The ground-state spin of spins 1 and 2 on a polyhedron of 12 triangles and 6 quadrilaterals

Sites 1, 4, 6, 8, 11, 12 have spin s = 2; sites 2, 3, 5, 7, 9, 10, 13, 14 have spin s = 1. H = Σ J Sᵢ·Sⱼ over 30 bonds:
J = 4 on 1–2, 1–9, 2–6, 3–4, 4–5, 6–9, 7–8, 8–10, 11–13, 11–14, 12–13, 12–14
J = 3 on 2–3, 2–9, 5–14, 7–13, 9–10, 13–14
J = 1 on 1–6, 2–4, 3–10, 3–11, 4–14, 5–6, 5–7, 6–7, 8–9, 8–13, 10–11, 11–12
Without diagonalizing, which total spin from 0 to 20 has the least energy E(S)? M is the total Sᶻ.

Bounds are rounded outwards (lower ones down, upper ones up). Differences and the percentage come from the printed bounds.

Lieb–Mattis fails on the loop 1–2–6–1, with its 3 antiferromagnetic bonds. A best collinear state turns 2, 3, 5, 8, 9, 11, 12 down and frustrates 10 bonds, for an energy −140 + 2×28 = −84 and |M| = 0. Others tie with it at |M| = 4.

S(A) sums the spins on the sites A, and a ⊗ b → c gives the sizes of two spins and of their sum. In a coupled state Sᵢ acts as gᵢS(A) (projection theorem), with g = 1 at first. Joining A to B adds the energy K times the product S(A)·S(B), where K = Σ J gᵢgⱼ over the bonds between them:
  Align S(1,6) to 4: g = 1/2, inner bonds 1×4 = 4.
  Align S(2,9) to 2: g = 1/2, inner bonds 3×1 = 3.
  Align S(3,5) to 2: g = 1/2.
  Align S(7,10) to 2: g = 1/2.
  Align S(11,12) to 4: g = 1/2, inner bonds 1×4 = 4.
  Align S(13,14) to 2: g = 1/2, inner bonds 3×1 = 3.
  S(3,5) with S₄, 2 ⊗ 2 → 0: product (0 − 6 − 6)/2 = −6, K = 2×4×(1/2) = 4, energy −24.
  S(11,12) with S(13,14), 4 ⊗ 2 → 2: product (6 − 20 − 6)/2 = −10, K = 4×4×(1/2)×(1/2) = 4, energy −40; g scales by (20 − 10)/6 = 5/3 and −2/3.
  S(1,6) with S(2,9), 4 ⊗ 2 → 2: product (6 − 20 − 6)/2 = −10, K = 4×4×(1/2)×(1/2) = 4, energy −40; g scales by (20 − 10)/6 = 5/3 and −2/3.
  S(7,10) with S₈, 2 ⊗ 2 → 0: product (0 − 6 − 6)/2 = −6, K = 2×4×(1/2) = 4, energy −24.
  S(1,2,6,9) with S(11,12,13,14), 2 ⊗ 2 → 0: product (0 − 6 − 6)/2 = −6, K = 0, energy 0.
So min E ≤ 2×4 + 2×3 − 2×24 − 2×40 = −114, with S = 0. A matrix-product state certifies E(0) ≤ −117.41. Any sector with a lower bound above that is out.

Split H − 10M into solvable pieces, whose minima add up to a lower bound. M′ is a piece's own M:
  −2 S₁·S₆ is least at 2 ⊗ 2 → 4: 2×(−4) = −8; likewise S₁₁·S₁₂
  S₂·S₃ is least at 1 ⊗ 1 → 0: −2; likewise S₅·S₁₄, S₇·S₁₃ and S₉·S₁₀
  S₂·S(1,3,6) is least at 1 ⊗ 5 → 4: −6; likewise S₉·S(1,6,10), S₁₃·S(7,11,12) and S₁₄·S(5,11,12)
  3 S₄·S(3,5) − 6M′ is least at 2 ⊗ 2 → 1: 3×(−5) − 6×1 = −21; likewise S₈·S(7,10)
  0.5 S(2,3,4)² − 2M′ is least at spin 1: 0.5×2 − 2×1 = −1; likewise S(4,5,14)², S(7,8,13)² and S(8,9,10)²
  0.5 S(3,10,11)² − 2M′ is least at spin 1: 0.5×2 − 2×1 = −1; likewise S(5,6,7)²
  1.5 S(1,2,6,9)² − 8M′ is least at spin 2: 1.5×6 − 8×2 = −7; likewise S(11,12,13,14)²
Bonds in several pieces get their full J: 3 + 1 = 4 on 1–2, 2–6, 3–4; 3 − 2 = 1 on 1–6; 3×1 = 3 on 2–3 (and bonds equivalent by symmetry). The pieces' fields total 8 on 1, 12; 8 + 2 = 10 on 2, 6, 9, 11, 13, 14; 6 + 2×2 = 10 on 3, 4, 5, 7, 8, 10. The field missing on single spins costs at most 2×2×2 = 8. Subtract the squares' s(s+1) terms, 78. The sum is −2×8 − 4×2 − 4×6 − 2×21 − 4×1 − 2×1 − 2×7 − 8 − 78 = −196, so at M = S, E(S) ≥ −196 + 10S. That reaches −117.41 at S ≈ 7.86, and excludes S ≥ 8.

A moment bound minimizes ⟨H⟩ requiring only ⟨O†O⟩ ≥ 0 for spin polynomials O of a given degree, and that S² acts as S(S+1) in the moments used. Optimality adds two facts about a sector's lowest state: ⟨[H, Sᵢ·Sⱼ×Sₖ]⟩ = 0, and ⟨[O, [H, O]]⟩ ≥ 0 for O = Σ c Sᵢ·Sⱼ. Certified bounds on E(S) (costs are for S = 0), with a dash where one wasn't run:
S | multiplets | degree 1 (29 moments, <0.1 s) ≥ | degree 2 (1137, 3 s) ≥ | + optimality (1137, 4 s) ≥ | trial ≤
0 | 258,765 | −156.17 | −118.28 | −118.14 | −117.41
1 | 737,055 | −155.91 | −118.33 | −118.18 | −117.34
2 | 1,107,015 | −155.36 | −118.31 | −118.14 | −117.18
3 | 1,324,735 | −154.44 | −118.13 | −117.95 | −116.91
4 | 1,379,491 | −153.02 | −117.67 | −117.49 | −116.46
5 | 1,292,098 | −150.93 | −116.12 | – | –
6 | 1,105,206 | −147.94 | −112.39 | – | –
7 | 869,607 | −143.71 | −106.58 | – | –
The spins not listed are already excluded.

Degree 1 removes none; degree 2 removes S = 5, 6 and 7; optimality removes none. E(0) is enclosed to 0.73 (0.62% of 117.41). The bounds don't decide among S = 0 to 4. The trial energy for S = 1 is 0.07 above that for 0, and E(1) is enclosed to 0.84.

Uncertified, symmetrized ⟨Sᵢ·Sⱼ⟩ at S = 0 in the last relaxation (trial state in brackets), for one bond of each symmetry class: −2.49 (−2.49) on 1–2, 3.95 (3.96) on 1–6, −0.40 (−0.34) on 2–3, 0.08 (0.08) on 2–4, −2.46 (−2.47) on 2–6, 0.99 (0.99) on 2–9, −2.78 (−2.82) on 3–4, −0.34 (−0.26) on 3–10, −0.79 (−0.65) on 3–11.